Handy–Bessis bounds for the potential 5/r − 2r² inside a hard wall at r = 3 (three dimensions, ℓ = 3)

A particle in three dimensions has H = ½p² + V(r) inside a hard wall at r = 3, with V = 5/r − 2r² and ħ = m = 1. Its angular momentum is ℓ = 3. Bound the lowest level of this sector, E₀.

Bounds, including derived ones, are rounded outwards (lower ones down, upper ones up). Widths and widening factors come from the printed numbers.

The reduced radial function u obeys −0.5u″ + Uu = Eu, with U = 6r⁻² + 5r⁻¹ − 2r², and vanishes at the origin like r⁴. The lowest state has no node, so μₜ = ∫rᵗ Gu dr, with G = r⁴, are the moments of a positive measure. For a test function Gh, (H − E)Gh = GR with
  R = −0.5h″ − 4r⁻¹h′ + (−2r² + 5r⁻¹ − E)h.
At E = E₀, ∫GRu dr = −σh(3), where σ = 0.5r⁴ |u′| at r = 3. Taking h = rᵗ gives
  −2μₜ₊₂ − Eμₜ + 5μₜ₋₁ − 0.5t(t + 7)μₜ₋₂ + σ·3ᵗ = 0
With μ₀ = 1, in terms of E, μ₁, μ₋₁ and μ₂,
  σ = E − 5μ₋₁ + 2μ₂
  μ₃ = 2.5 + 1.5E − 0.5Eμ₁ − 9.5μ₋₁ + 3μ₂
  μ₄ = −4.5 + 4.5E + 2.5μ₁ − 22.5μ₋₁ + 9μ₂ − 0.5Eμ₂
  μ₅ = 12.25E − 0.75E² − 7.5μ₁ + 0.25E²μ₁ − 67.5μ₋₁ + 4.75Eμ₋₁ + 29.5μ₂ − 1.5Eμ₂

Their Hankel matrix must be positive, also when weighted by 3r⁻¹ − 1. For instance,
  μ₁μ₃ − μ₂² = 2.5μ₁ + 1.5Eμ₁ − 0.5Eμ₁² + 3μ₁μ₂ − 9.5μ₁μ₋₁ − μ₂² ≥ 0
Where that fails, some h has R > 0 and is not negative at a wall, which the integral above forbids at E₀. At E = −8,
  h = −r² − 50r + 159.4
  h′ = −2r − 50
  h″ = −2
  R = 2r⁴ + 100r³ − 326.8r² − 405r + 1034.2 + 997r⁻¹
R is positive for 0 < r < 3, with minimum 1.6 at r ≈ 2.67. As h > 0 too, the local energy E + R/h exceeds E, and E₀ > −8 (Barta).
At E = −5.904,
  h = −r⁸ + 15r⁷ − 93.4r⁶ + 312r⁵ − 597.6r⁴ + 628.55r³ − 266.24r² − 73.852r + 81.0661
  h′ = −8r⁷ + 105r⁶ − 560.4r⁵ + 1560r⁴ − 2390.4r³ + 1885.65r² − 532.48r − 73.852
  h″ = −56r⁶ + 630r⁵ − 2802r⁴ + 6240r³ − 7171.2r² + 3771.3r − 532.48
  R = 2r¹⁰ − 30r⁹ + 180.896r⁸ − 540.44r⁷ + 778.7664r⁶ − 617.052r⁵ + 2206.8496r⁴ − 8489.3368r³ + 14555.93684r² − 11195.472208r + 2505.5142544 + 700.7385r⁻¹
R is positive for 0 < r < 3, with minimum 9.0×10⁻⁴ at r ≈ 2.52. Also h > 0, so E₀ > −5.904.
At E = −4.4,
  h = −r⁴ + 6r³ − 3.5r² − 30.6r + 42.31
  h′ = −4r³ + 18r² − 7r − 30.6
  h″ = −12r² + 36r − 7
  R = 2r⁶ − 12r⁵ + 2.6r⁴ + 82.6r³ − 48.02r² − 242.14r + 64.664 + 333.95r⁻¹
R is positive for 0 < r < 3, with minimum 0.087 at r ≈ 2.19. Here h(3) = 0.01, and h changes sign at r ≈ 1.85 and just inside the wall. Kept only where h < 0, so that hR < 0, the test function is a trial state of energy below E, so E₀ < −4.4.
At E = −5.8,
  h = r⁶ − 17r⁵ + 111r⁴ − 362.8r³ + 636.4r² − 578.54r + 214.621
  h′ = 6r⁵ − 85r⁴ + 444r³ − 1088.4r² + 1272.8r − 578.54
  h″ = 30r⁴ − 340r³ + 1332r² − 2176.8r + 1272.8
  R = −2r⁸ + 34r⁷ − 216.2r⁶ + 632r⁵ − 753r⁴ + 117.84r³ − 994.122r² + 5268.468r − 7375.4982 + 3387.265r⁻¹
R is positive for 0 < r < 3, with minimum 0.0072 at r ≈ 2.78. Here h(3) = 0.001, and h changes sign at r ≈ 1.27 and just inside the wall, so E₀ < −5.8.
The table has the best bounds found as more moments are used, each with an exactly checked h. Diagonalization guides the search for E. The interval's width is relative to the first excitation energy in this sector, E₁ − E₀ ≈ 6.91.

moments up to | matrix size | E₀ | width | seconds
r² | 2 | ≥ −16.4 | — | 0.02
r⁴ | 3 | ≥ −7.5 | — | 0.03
r⁶ | 4 | [−6.12, −4.8] | 0.19 | 0.04
r⁸ | 5 | [−6.08, −5.82] | 0.038 | 0.05
r¹⁰ | 6 | [−5.9023, −5.892] | 0.0015 | 0.06
r¹² | 7 | [−5.8988, −5.8962] | 3.8×10⁻⁴ | 0.08
r¹⁴ | 8 | [−5.89815, −5.89798] | 2.5×10⁻⁵ | 0.1
r¹⁶ | 9 | [−5.898050, −5.8980377] | 1.8×10⁻⁶ | 0.1
r²⁰ | 11 | [−5.89804114, −5.89804111] | 4.3×10⁻⁹ | 0.2

With moments up to r⁸: leaving out the matrix weighted by 3r⁻¹ − 1 widens the interval to [−6.22, −5.72], by a factor of 1.9.

E₀ is concave in the coefficient of r⁻¹ in V, with slope ⟨r⁻¹⟩. The same method gives E₀ ≥ −6.7251872 at 3 and E₀ ≥ −5.0733595 at 7. The chords to E₀ ≤ −5.89804111 at 5 put ⟨r⁻¹⟩ in [0.4123, 0.4136], and diagonalization gives 0.4129.

Let E* be the lowest level for ℓ = 4. With test functions r⁵ h, and now μₜ = ∫rᵗ r⁵ u dr and σ = 0.5r⁵ |u′| at r = 3,
  R = −0.5h″ − 5r⁻¹h′ + (−2r² + 5r⁻¹ − E)h
  −2μₜ₊₂ − Eμₜ + 5μₜ₋₁ − 0.5t(t + 9)μₜ₋₂ + σ·3ᵗ = 0
  σ = E − 5μ₋₁ + 2μ₂
  μ₃ = 2.5 + 1.5E − 0.5Eμ₁ − 10μ₋₁ + 3μ₂
  μ₄ = −5.5 + 4.5E + 2.5μ₁ − 22.5μ₋₁ + 9μ₂ − 0.5Eμ₂
At E = −5.5,
  h = r⁴ − 9.2r³ + 30.4r² − 43r + 22.802
  h′ = 4r³ − 27.6r² + 60.8r − 43
  h″ = 12r² − 55.2r + 60.8
  R = −2r⁶ + 18.4r⁵ − 55.3r⁴ + 40.4r³ + 49.596r² + 81.1r − 423.989 + 329.01r⁻¹
R is positive for 0 < r < 3, with minimum 0.013 at r ≈ 2.57. Also h > 0, so E* > −5.5.
At E = −5.15,
  h = r⁶ − 14.8r⁵ + 89r⁴ − 279.1r³ + 484.26r² − 444.4r + 168.961
  h′ = 6r⁵ − 74r⁴ + 356r³ − 837.3r² + 968.52r − 444.4
  h″ = 30r⁴ − 296r³ + 1068r² − 1674.6r + 968.52
  R = −2r⁸ + 29.6r⁷ − 172.85r⁶ + 486.98r⁵ − 629.17r⁴ + 414.435r³ − 1553.483r² + 5156.44r − 6678.71085 + 3066.805r⁻¹
R is positive for 0 < r < 3, with minimum 0.0016 at r ≈ 2.36. Here h(3) = 0.001, and h changes sign at r ≈ 1.39 and just inside the wall, so E* < −5.15.
Moments up to r²⁰ put E* in [−5.21112921, −5.21112919], and E* − E₀ in [0.68691190, 0.68691195].